Replacing the long-range repulsion in a C₉H₉ radical with one hexagon by a short-range lower bound

The molecule is C₉H₉, with the SMILES [CH2]c1ccc(C=C)cc1. Its nine carbons, numbered in that order, have one π orbital each, and the nine bonds are 1–2–…–7, 8–9, 2–9 and 5–8. The Hamiltonian is H = −t Σ hᵢⱼ + U Σ nᵢ↑nᵢ↓ + Σ Vᵢⱼ(nᵢ − 1)(nⱼ − 1), where hᵢⱼ = Σσ (c†ᵢσ cⱼσ + h.c.) hops along a bond. Here t = 2.4 eV and U = 11.26 eV. The geometry is idealized as flat, with bonds of 1.4 Å, regular rings, radial bonds from the rings and 120° angles in the chains; 8–5–6–7 is trans. The last sum has each pair of atoms once. At r Å apart, Vᵢⱼ is Ohno's form U/√(1 + (Ur/14.4)²) rounded to 0.01 eV, which at the shortest distances gives 7.59 eV at 1.40 Å, 5.25 eV at 2.425 Å and 4.68 eV at 2.80 Å.

E₀ is the lowest energy of this finite Pariser–Parr–Pople model with nine π electrons. How much of the repulsion can a short-range model keep, while staying below it as an operator?

Bounds are rounded outwards (lower ones down, upper ones up), and the uniform repulsion W is rounded down. Errors come from the printed numbers.

Up to one-body terms the repulsion is ½Σᵢⱼ Vᵢⱼnᵢnⱼ, with Vᵢᵢ = U. Some of its rows are:
atom 1: 11.26, 7.59, 5.25, 3.67, 3.28, 2.51, 2.20, 3.67, 5.25
atom 2: 7.59, 11.26, 7.59, 5.25, 4.68, 3.28, 2.77, 5.25, 7.59
atom 3: 5.25, 7.59, 11.26, 7.59, 5.25, 3.67, 3.28, 4.68, 5.25
atom 4: 3.67, 5.25, 7.59, 11.26, 7.59, 5.25, 4.68, 5.25, 4.68
atom 5: 3.28, 4.68, 5.25, 7.59, 11.26, 7.59, 5.25, 7.59, 5.25
atom 6: 2.51, 3.28, 3.67, 5.25, 7.59, 11.26, 7.59, 5.25, 3.67
atom 7: 2.20, 2.77, 3.28, 4.68, 5.25, 7.59, 11.26, 3.67, 2.87
atom 8: 3.67, 5.25, 4.68, 5.25, 7.59, 5.25, 3.67, 11.26, 7.59

Put xᵢ = nᵢ − 1, so that Σxᵢ = 0; all eigenvalues below are on such neutral vectors. If V − W is positive semidefinite on them, dropping ½x·(V − W)x can only lower the energy. This is Onsager's argument, and it leaves the repulsion W and a one-body potential. The simpler model's ground state, tried in the full H, also gives an upper bound. A uniform on-site W can be as large as V's least eigenvalue, 1.750 eV, whose charge pattern is (0.10, −0.42, 0.34, −0.38, 0.51, −0.22, 0.10, −0.35, 0.33). With W = 1.75 eV, the dropped term's mean in H's numerical ground state is spread over V's eigenvectors as follows.

eigenvalue v | ⟨x²⟩ along it | ½(v − 1.75)⟨x²⟩
1.750 | 0.8072 | 0.000
2.370 | 0.5876 | 0.182
3.062 | 0.5595 | 0.367
3.515 | 0.5275 | 0.466
4.992 | 0.3387 | 0.549
8.491 | 0.1593 | 0.537
9.231 | 0.1784 | 0.667
15.930 | 0.0864 | 0.613

A small semidefinite program then chooses, for each of three ranges, a W that is positive semidefinite on neutral vectors and makes that mean nearly least, and V − W ⪰ 0 is checked exactly after rounding. The table has each entry where some W isn't 0.

atom or pair | V | W on-site | W up to one bond | W up to two bonds
1 | 11.26 | 6.06 | 4.61 | 9.52
2 | 11.26 | 0.60 | 2.47 | 6.66
3 | 11.26 | 2.82 | 5.16 | 7.60
4 | 11.26 | 1.57 | 4.38 | 5.44
5 | 11.26 | 0.63 | 3.36 | 6.15
6 | 11.26 | 2.03 | 5.18 | 6.30
7 | 11.26 | 4.25 | 7.20 | 6.93
8 | 11.26 | 2.30 | 4.69 | 5.08
9 | 11.26 | 2.51 | 5.50 | 6.80
1–2 | 7.59 | 0 | 0.30 | 4.60
2–3 | 7.59 | 0 | 0.80 | 3.68
2–9 | 7.59 | 0 | 1.06 | 3.27
3–4 | 7.59 | 0 | 1.82 | 2.91
4–5 | 7.59 | 0 | 0.84 | 2.31
5–6 | 7.59 | 0 | 1.19 | 3.28
5–8 | 7.59 | 0 | 0.96 | 2.02
6–7 | 7.59 | 0 | 2.84 | 3.13
8–9 | 7.59 | 0 | 2.23 | 2.29
1–3 | 5.25 | 0 | 0 | 2.58
1–9 | 5.25 | 0 | 0 | 2.51
2–4 | 5.25 | 0 | 0 | 0.51
2–8 | 5.25 | 0 | 0 | −0.03
3–5 | 5.25 | 0 | 0 | 0.95
3–9 | 5.25 | 0 | 0 | 1.47
4–6 | 5.25 | 0 | 0 | 0.23
4–8 | 5.25 | 0 | 0 | −0.30
5–7 | 5.25 | 0 | 0 | 1.55
5–9 | 5.25 | 0 | 0 | 0.54
6–8 | 5.25 | 0 | 0 | 0.85

Each interacting model's energy is certified by Barta's inequality in Lieb's cone of spin-reflection-positive states, in about 0.1 s. The best determinant found gives −18.161 eV, which is 1.135 eV above the last row's upper bound. Errors are measured from that bound, as shares of this correlation energy.

W | largest eigenvalue of V − W | dropped term's mean in H's state | Σ⟨nᵢ↑nᵢ↓⟩ in the simpler model | E₀ ≥ | E₀ ≤ | lower bound's error
none (Hartree) | 15.93 | 6.220 | 2.17 | −26.856 | −17.673 | 666%
uniform on-site | 14.18 | 3.381 | 1.92 | −23.275 | −18.504 | 351%
on-site | 13.27 | 2.578 | 1.79 | −22.304 | −18.755 | 265%
up to one bond | 9.57 | 1.083 | 1.71 | −20.481 | −19.166 | 104%
up to two bonds | 3.41 | 0.296 | 1.65 | −19.606 | −19.280 | 27%
all of V | 0.00 | 0.000 | 1.62 | −19.297 | −19.296 | –

Cutting V off in the fluctuations x, while keeping the one-body potential, isn't safe. Taking U alone or U and the bonds' Vᵢⱼ as W leaves least eigenvalues of −9.51 and −10.76 eV in V − W, and gives energies of about −11.002 and −24.182 eV, the first of which is above E₀.